The order of the levels of a sum of two powers

In the continuum in three dimensions, H = −∇² + V(r) (ħ = 1, mass ½), with V(r) = √r − 0.2/r. A level's label starts with its number of radial nodes plus one. In what order do the lowest levels come, and how short a proof does each step have?

Bounds are rounded outwards (lower ones down, upper ones up), and each staircase's heights away from the curve that it bounds, sometimes with an extra margin. Gaps between levels come from the printed numbers.

At a fixed energy ε, w = √r times the radial function obeys w″ = Qw in the variable ln r, with Q = (ℓ + ½)² + r²(V − ε). By Sturm's theorem its zeros count the sector's levels below ε, and raising Q can only remove zeros. So a staircase above Q can prove that one level is below ε, and a staircase below Q that the next is above. The table lists consecutive levels from a validated integration, with the running number of states, not counting spin. It then gives the uncertified kinetic energy, the gap to the next level, between the middles of their intervals and relative to the lower one's kinetic energy, a separating ε, and the fewest steps found for the two staircases, with at most 60 each and round radii.

level | E between | states | ⟨T⟩ | gap | ε | steps
1s | 1.7127 and 1.7128 | 1 | 0.418 | 124% | 2 | 6 + 3
1p | 2.2331 and 2.2332 | 4 | 0.488 | 50% | 2.31 | 13 + 9
2s | 2.4782 and 2.4783 | 5 | 0.540 | 24% | 2.57 | 21 + 14
1d | 2.6092 and 2.6093 | 10 | 0.551 | 35% | 2.67 | 13 + 9
2p | 2.8047 and 2.8048 | 13 | 0.591 | 19% | 2.88 | 21 + 13
1f | 2.9162 and 2.9163 | 20 | 0.606 | 13% | 2.94 | 27 + 44
3s | 2.9968 and 2.9969 | 21 | 0.632 | 13% | 3.06 | 40 + 59
2d | 3.0815 and 3.0816 | 26 | 0.640 | 15% | 3.15 | 19 + 13
1g | 3.1804 and 3.1805 | 35 | 0.655 | – | – | –

Three of these pairs of staircases are written out below. On a step of height ±k², let a be k times its length in ln r. Then y = w′/w becomes k(y + k tanh a)/(k + y tanh a) for +k², and k(y − k tan a)/(k + y tan a) for −k². A finite first step starts w at y = k, and the last step adds a zero if it's entered with y < −k. A wall is an infinitely high step, which starts w at zero or ends the count. Each row gives the radius where a step ends, its height (proved in interval arithmetic), a, the new y and the zeros so far. The proof itself uses unrounded a and y.

For 1p < 2.31, Q = 2.25 − 0.2r − 2.31r² + r^(5/2), and a staircase above Q must give at least one zero:
r | height | a | y | zeros
0.94 | 2.26 | – | 1.503 | 0
1.35 | 0.88 | 0.3396 | 1.188 | 0
1.7 | −0.11 | 0.07646 | 0.9120 | 0
2.05 | −0.99 | 0.1863 | 0.6178 | 0
2.4 | −1.85 | 0.2144 | 0.2927 | 0
2.85 | −2.61 | 0.2776 | −0.1595 | 0
4.1 | −3.36 | 0.6666 | −1.719 | 0
4.6 | −2.16 | 0.1691 | −2.462 | 0
5.2 | 0.41 | 0.07850 | −3.452 | 0
5.9 | 5.22 | 0.2885 | −4.881 | 0
6.8 | 14.66 | 0.5436 | −8.103 | 0
8.9 | 53.81 | 1.974 | 16.64 | 1
∞ | wall | – | – | 1

For 2s > 2.31, Q = 0.25 − 0.2r − 2.31r² + r^(5/2), and a staircase below Q must give at most one zero:
r | height | a | y | zeros
0.215 | 0.12 | – | 0.3464 | 0
0.42 | −0.13 | 0.2414 | 0.2083 | 0
0.64 | −0.5 | 0.2978 | −0.008000 | 0
0.9 | −1.04 | 0.3477 | −0.3787 | 0
1.2 | −1.74 | 0.3795 | −1.022 | 0
1.65 | −2.88 | 0.5404 | −3.194 | 0
5.2 | −5.84 | 2.774 | −1.500 | 1
6.7 | −1.6 | 0.3206 | −3.166 | 1
∞ | 11.4 | – | k ≈ 3.376 | 1

For 1d < 2.67, Q = 6.25 − 0.2r − 2.67r² + r^(5/2), and a staircase above Q must give at least one zero:
r | height | a | y | zeros
1.55 | 6.26 | – | 2.502 | 0
2.15 | 2.52 | 0.5194 | 1.860 | 0
2.6 | 0.26 | 0.09690 | 1.412 | 0
3 | −1.41 | 0.1699 | 1.003 | 0
3.4 | −2.79 | 0.2091 | 0.5757 | 0
3.9 | −3.97 | 0.2734 | 0.01576 | 0
5.3 | −5.1 | 0.6927 | −1.848 | 0
5.8 | −3.71 | 0.1736 | −2.628 | 0
6.4 | −0.77 | 0.08638 | −3.650 | 0
7.1 | 4.56 | 0.2216 | −5.077 | 0
8 | 14.79 | 0.4590 | −7.908 | 0
9.8 | 48.52 | 1.414 | 203.8 | 1
∞ | wall | – | – | 1

For 2p > 2.67, Q = 2.25 − 0.2r − 2.67r² + r^(5/2), and a staircase below Q must give at most one zero:
r | height | a | y | zeros
0.88 | 0.73 | – | 0.8544 | 0
1.3 | −0.6 | 0.3022 | 0.4560 | 0
1.7 | −2.04 | 0.3832 | −0.1060 | 0
2.1 | −3.56 | 0.3987 | −0.9227 | 0
2.65 | −5.6 | 0.5505 | −3.122 | 0
6.3 | −9.79 | 2.710 | −1.151 | 1
7.4 | −5.37 | 0.3729 | −2.553 | 1
8.8 | 3.52 | 0.3251 | −3.430 | 1
∞ | 23.44 | – | k ≈ 4.841 | 1

For 2d < 3.15, Q = 6.25 − 0.2r − 3.15r² + r^(5/2), and a staircase above Q must give at least two zeros:
r | height | a | y | zeros
1.3 | 6.3 | – | 2.510 | 0
1.7 | 2.6 | 0.4326 | 1.938 | 0
2.05 | 0.6 | 0.1450 | 1.507 | 0
2.35 | −1.3 | 0.1557 | 1.100 | 0
2.65 | −3.1 | 0.2115 | 0.6361 | 0
2.95 | −4.9 | 0.2374 | 0.09398 | 0
3.2 | −6.8 | 0.2121 | −0.4640 | 0
3.5 | −8.3 | 0.2582 | −1.279 | 0
3.9 | −10.1 | 0.3439 | −2.825 | 0
5.5 | −12.4 | 1.211 | 10.78 | 1
7.3 | −19 | 1.234 | −0.2078 | 1
7.9 | −16.5 | 0.3209 | −1.585 | 1
8.4 | −13.1 | 0.2221 | −2.666 | 1
9 | −7.6 | 0.1902 | −3.928 | 1
9.7 | 1 | 0.07490 | −5.454 | 1
10.5 | 14.2 | 0.2986 | −7.518 | 1
11.5 | 35.9 | 0.5451 | −12.06 | 1
14 | 119.5 | 2.150 | 19.32 | 2
∞ | wall | – | – | 2

For 1g > 3.15, Q = 20.25 − 0.2r − 3.15r² + r^(5/2), and a staircase below Q must give no zeros:
r | height | a | y | zeros
3 | 6.88 | – | 2.623 | 0
3.6 | 3.29 | 0.3307 | 2.191 | 0
4 | 1.04 | 0.1074 | 1.870 | 0
4.4 | −1.01 | 0.09579 | 1.504 | 0
4.8 | −2.81 | 0.1459 | 1.112 | 0
5.2 | −4.31 | 0.1662 | 0.7005 | 0
5.6 | −5.45 | 0.1730 | 0.2780 | 0
7.5 | −6.44 | 0.7414 | −1.859 | 0
8.2 | −4.4 | 0.1872 | −2.711 | 0
8.9 | −0.66 | 0.06655 | −3.557 | 0
9.7 | 5.26 | 0.1974 | −4.457 | 0
11 | 14.96 | 0.4865 | −5.649 | 0
∞ | 38.21 | – | k ≈ 6.181 | 0